Cutting a 15-site piece of the square lattice into fragments: lower bounds in the Hubbard model

The sites, with one orbital each, lie on a square grid:

     1   2
 3   4   5
 6   7   8   9  10
        11      12
        13  14  15

The 18 nearest-neighbour bonds are 1–2, 3–4–5, 6–7–8–9–10, 13–14–15, 1–4, 2–5, 3–6, 4–7, 5–8, 8–11, 10–12, 11–13 and 12–15. The Hamiltonian is H = −t Σ hᵢⱼ + U Σ nᵢ↑nᵢ↓, where hᵢⱼ = Σσ (c†ᵢσ cⱼσ + h.c.) hops along a bond. Here t = 1 and U = 3, so energies are in units of t.

We bound E₀, the lowest energy of this finite lattice model with 15 electrons, using interacting pieces of at most six sites.

Bounds are rounded outwards (lower ones down, upper ones up), unless marked “about”. Gaps and percentages come from the printed numbers.

From above, the best determinant found gives −9.790 and a matrix-product state of bond dimension 200 gives E₀ ≤ −10.903, with a hopping energy of −16.6. For a lower bound, put xᵢ = nᵢ − 1 and qᵢ = xᵢ²/2. Since Σxᵢ = 0, the on-site terms equal 3Σqᵢ. If H is cut into pieces, E₀ is at least the sum of their lowest eigenvalues, each taken over all electron numbers N and spins S (Anderson's bound).

Start with the squares with linking pieces. A linking piece is a bond that those rings miss, with its neighbours if that makes at most six. Each term is shared equally among those of the 11 pieces that contain it. Like pieces share a row.

piece | how many | N, S | energy ≥
−(h₁₂ + h₁₄ + h₂₅) − (1/2)h₄₅ + 3(q₁ + q₂) + q₄ + (3/4)q₅ | 2 | 4, 0 | −2.6518
−0.5(h₄₅ + h₄₇) − (1/3)(h₅₈ + h₇₈) + q₄ + 0.75(q₅ + q₇) + 0.6q₈ | 1 | 4, 0 | −1.2282
−(1/3)(h₅₈ + h₇₈ + h₈₉ + h₈,₁₁ + h₉,₁₀) + 0.75(q₅ + q₇ + q₉ + q₁₀ + q₁₁) + 0.6q₈ | 2 | 6, 1 | −1.2694
−(1/3)(h₈₉ + h₉,₁₀ + h₁₀,₁₂) + 0.6q₈ + 0.75(q₉ + q₁₀ + q₁₂) | 2 | 4, 0 | −0.9299
−(1/3)(h₉,₁₀ + h₁₀,₁₂ + h₁₂,₁₅) + (3/4)(q₉ + q₁₀ + q₁₂ + q₁₅) | 4 | 4, 0 | −0.9098

So E₀ ≥ −2×2.6518 − 1.2282 − 2×1.2694 − 2×0.9299 − 4×0.9098 = −14.5696. The pieces' ground states disagree: ⟨h₄₅⟩ is −0.13 in {1, 2, 4, 5} but 1.10 in {4, 5, 7, 8} (the symmetry-averaged trial state has 0.60), and ⟨q₈⟩ is 0.083 in {4, 5, 7, 8} but 0.196 in {5, 7, 8, 9, 11, 13} (the trial state has 0.166). Moving a little of a term to the piece where it contributes the higher energy raises the sum.

The next table tunes the shares, then adds a free-electron piece that spans the whole graph (its minimum is −Σ|one-electron levels|), and then lets overlapping pieces trade terms Sᵢ·Sⱼ, xᵢxⱼ and longer hops that cancel in the sum.

pieces | how many | sites in each | equal | tuned | free piece | trades | gap/hopping energy | seconds
bonds | 18 | 2 | −26.53 | −26.47 | −16.86 | −16.86 | 36% | 0.8
stars (a site and its neighbours) | 15 | 3–5 | −15.92 | −14.12 | −13.75 | −13.59 | 16% | 2.6
connected triples | 29 | 3 | −17.99 | −16.61 | −14.39 | −14.34 | 21% | 3.5
squares with linking pieces | 11 | 4–6 | −14.57 | −12.96 | −12.96 | −12.51 | 9.7% | 4.7
connected sets of four | 49 | 4 | −17.78 | −13.43 | −13.26 | −12.59 | 10% | 6.9
fused squares (joined in pairs where they share a bond) with linking pieces | 10 | 4–6 | −14.32 | −12.47 | −12.47 | −11.97 | 6.4% | 5.4

For the fused squares with linking pieces, the three steps remove 54%, 0% and 15% of the equal shares' gap. Without the free piece, the tuned bonds do worse than simply dropping U, which gives about −18.98.

Here is a whole certificate on the fused squares with linking pieces, with the shares from the column “tuned” rounded. Copies are images under the symmetries of H. A piece's slack is its mean in the symmetry-averaged trial state less its bound.

piece | copies | N, S | energy ≥ | slack
−(h₁₂ + h₁₄ + h₂₅) − 0.85h₄₅ − 0.15h₄₇ − 0.3h₅₈ + 3(q₁ + q₂) + 1.5q₄ + 2.9q₅ − 0.15q₈ | 2 | 6, 0 | −2.647 | 0.250
−0.35(h₅₈ + h₇₈) − 0.55h₈₉ − 0.4h₈,₁₁ − 0.1h₉,₁₀ + 0.05(q₅ + q₇ + q₁₁) + 1.7q₈ + 1.15q₉ − 0.1q₁₀ | 2 | 6, 1 | −1.252 | 0.210
−0.05h₈₉ − 0.3h₉,₁₀ − 0.2h₁₀,₁₂ − 0.05q₈ + 0.85q₉ + 0.95q₁₀ + 0.25q₁₂ | 2 | 3, 1/2 or 5, 1/2 | −0.416 | 0.068
−0.6h₉,₁₀ − 0.7h₁₀,₁₂ − 0.15h₁₂,₁₅ + 0.95q₉ + 2.25q₁₀ + 1.45q₁₂ − 0.2q₁₅ | 2 | 3, 1/2 or 5, 1/2 | −1.186 | 0.173
−0.1h₁₀,₁₂ − 0.5h₁₂,₁₅ − 0.35h₁₄,₁₅ − 0.1q₁₀ + 0.9q₁₂ + 0.4q₁₄ + 1.7q₁₅ | 2 | 4, 0 | −0.770 | 0.118

So E₀ ≥ −2×2.647 − 2×1.252 − 2×0.416 − 2×1.186 − 2×0.770 = −12.542. The slacks of all copies add up to 1.638, which is this certificate's gap up to rounding, and 31% of that lies in the piece on {1, 2, 4, 5, 7, 8} and its image. The best entry in the table of all the cuts gives −11.97 ≤ E₀ ≤ −10.903.